Counting the levels of the Deutsch potential

In the continuum in three dimensions, H = −½∇² + V(r) in atomic units, with V(r) = −(1 − e^(−5r))/r. For E = −0.006, −0.01 and −0.024, limit the number N(ℓ) of levels below E with angular momentum ℓ, and the total Σ(2ℓ + 1)N(ℓ).

Limits and their constants are rounded outwards to the digits shown (lower ones down, upper ones up), before being turned into whole counts; bounds on q may have an extra margin. The tables' limits and the percentages come from the printed numbers.

In t = ln r, N(ℓ) counts the levels of −d²/dt² − q below −λ², where λ = ℓ + ½ and q = r²(E − V)/0.5. At E = −0.006, q = r(2 − 0.012r − 2e^(−5r)), which peaks at r ≈ 83 and vanishes at 167. As q ≤ 83.34 ≤ 9.5², only ℓ ≤ 8 can count (Hardy). Each nodal interval needs its own share of ∫q₊^p dt, where q₊ = max(q, 0) (Bargmann for p = 1, otherwise Glaser–Martin–Grosse–Thirring):
∫q₊ dt ≈ 166.27, times 1/2, gives N ≤ 83.14/λ
∫q₊² dt ≈ 9259.0, times 3/16, gives N ≤ 1737/λ³
∫q₊⁴ dt ≈ 4.4092×10⁷, times 945/8192, gives N ≤ 5087000/λ⁷
∫√q₊ dt ≈ 27.883, times 2/π, gives N ≤ 17.76, as V is monotonic (Calogero–Cohn)
Solvable wells in t, with y ∝ r^b, give both limits. Morse's c + A(2y − y²) has ⌈(√A − √(λ² − c))/|b| − ½⌉ levels. A negative count means none. Interval arithmetic proves:
(a) Aimed at ℓ = 0, y = r/83 allows q ≥ −0.15 + 83(2y − y²), so N ≥ ⌈8.610 − √(λ² + 0.15)⌉.
(b) Aimed at ℓ = 6, y = r/83 allows q ≤ 2.4 + 81(2y − y²), so N ≤ ⌈8.500 − √(λ² − 2.4)⌉ for λ² > 2.4.
(c) Aimed at ℓ = 0, y = r/90 allows q ≤ 91(2y − y²), so N ≤ ⌈9.040 − λ⌉.
The table has the three integral limits that depend on λ, which are to be rounded down, and the lettered ones, which are to be rounded up. Then come the range that all the limits prove, Calogero and Cohn's included, and the true N from a validated node count.
ℓ | p=1 | p=2 | p=4 | (a) | (b) | (c) | proved | N
0 | 166.3 | 13900 | 652000000 | 7.97 | none | 8.54 | 8–9 | 9
1 | 55.5 | 515 | 298000 | 7.06 | none | 7.54 | 8 | 8
2 | 33.3 | 112 | 8340 | 6.08 | 6.54 | 6.54 | 7 | 7
3 | 23.8 | 40.6 | 791 | 5.08 | 5.37 | 5.54 | 6 | 6
4 | 18.5 | 19.1 | 137 | 4.09 | 4.28 | 4.54 | 5 | 5
5 | 15.2 | 10.5 | 33.5 | 3.09 | 3.23 | 3.54 | 4 | 4
6 | 12.8 | 6.33 | 10.4 | 2.09 | 2.19 | 2.54 | 3 | 3
7 | 11.1 | 4.12 | 3.82 | 1.10 | 1.17 | 1.54 | 2 | 2
8 | 9.79 | 2.83 | 1.59 | 0.10 | 0.15 | 0.54 | 1 | 1
The total, 285, is bracketed by 8 + 24 + 35 + 42 + 45 + 44 + 39 + 30 + 17 = 284 and 9 + 24 + 35 + 42 + 45 + 44 + 39 + 30 + 17 = 285. For ℓ ≤ 8, Bargmann alone allows 1458, and all the integrals 675. Numerically, as λ rises from ½, N drops at λ ≈ 0.57, 1.63, 2.63, 3.63, 4.63, 5.63, 6.63, 7.63 and 8.63. These have Σλ ≈ 41.61 and Σλ³ ≈ 1727, which are 50% and 99% of their Lieb–Thirring limits, 83.14 and 1737.

At E = −0.01, q = r(2 − 0.02r − 2e^(−5r)), which peaks at r ≈ 50 and vanishes at 100. As q ≤ 50.01 ≤ 7.5², only ℓ ≤ 6 can count. The integrals are about 99.600, 3333.05, 5714300 and 21.419, so N ≤ 49.81/λ, 624.95/λ³, 659200/λ⁷ and 13.64.
(a) Aimed at ℓ = 0, y = r/50 allows q ≥ −0.15 + 50(2y − y²), so N ≥ ⌈6.571 − √(λ² + 0.15)⌉.
(b) Aimed at ℓ = 0, y = r/50 allows q ≤ 50(2y − y²), so N ≤ ⌈6.572 − λ⌉.
ℓ | p=1 | p=2 | p=4 | (a) | (b) | proved | N
0 | 99.7 | 5000 | 84400000 | 5.93 | 6.08 | 6–7 | 7
1 | 33.3 | 186 | 38600 | 5.02 | 5.08 | 6 | 6
2 | 19.93 | 39.997 | 1090 | 4.04 | 4.08 | 5 | 5
3 | 14.3 | 14.6 | 103 | 3.04 | 3.08 | 4 | 4
4 | 11.1 | 6.86 | 17.7 | 2.05 | 2.08 | 3 | 3
5 | 9.06 | 3.76 | 4.33 | 1.05 | 1.08 | 2 | 2
6 | 7.67 | 2.28 | 1.35 | 0.05 | 0.08 | 1 | 1
The total, 140, is bracketed by 6 + 18 + 25 + 28 + 27 + 22 + 13 = 139 and 7 + 18 + 25 + 28 + 27 + 22 + 13 = 140.

At E = −0.024, q = 2r(1 − 0.024r − e^(−5r)), which peaks at r ≈ 21 and vanishes at 41.7. As q ≤ 20.84 ≤ 5.5², only ℓ ≤ 4 can count. The integrals are about 41.267, 578.43, 172230 and 13.543, so N ≤ 20.64/λ, 108.5/λ³, 19870/λ⁷ and 8.63.
(a) Aimed at ℓ = 3, y = r/21 allows q ≥ −1.21 + 22(2y − y²), so N ≥ ⌈4.190 − √(λ² + 1.21)⌉.
(b) Aimed at ℓ = 0, y = r/19 allows q ≥ −0.15 + 19(2y − y²), so N ≥ ⌈3.858 − √(λ² + 0.15)⌉.
(c) Aimed at ℓ = 0, y = r/21 allows q ≤ 21(2y − y²), so N ≤ ⌈4.083 − λ⌉.
ℓ | p=1 | p=2 | p=4 | (a) | (b) | (c) | proved | N
0 | 41.3 | 868 | 2550000 | 2.98 | 3.22 | 3.59 | 4 | 4
1 | 13.8 | 32.2 | 1170 | 2.32 | 2.30 | 2.59 | 3 | 3
2 | 8.26 | 6.95 | 32.6 | 1.45 | 1.32 | 1.59 | 2 | 2
3 | 5.90 | 2.54 | 3.09 | 0.52 | 0.33 | 0.59 | 1 | 1
4 | 4.59 | 1.20 | 0.54 | −0.45 | −0.66 | −0.41 | 0 | 0
The total is exactly 4 + 9 + 10 + 7 = 30.

Where the rounded working above lands on a short decimal, the bound is taken one unit further out, to allow for the digits not shown.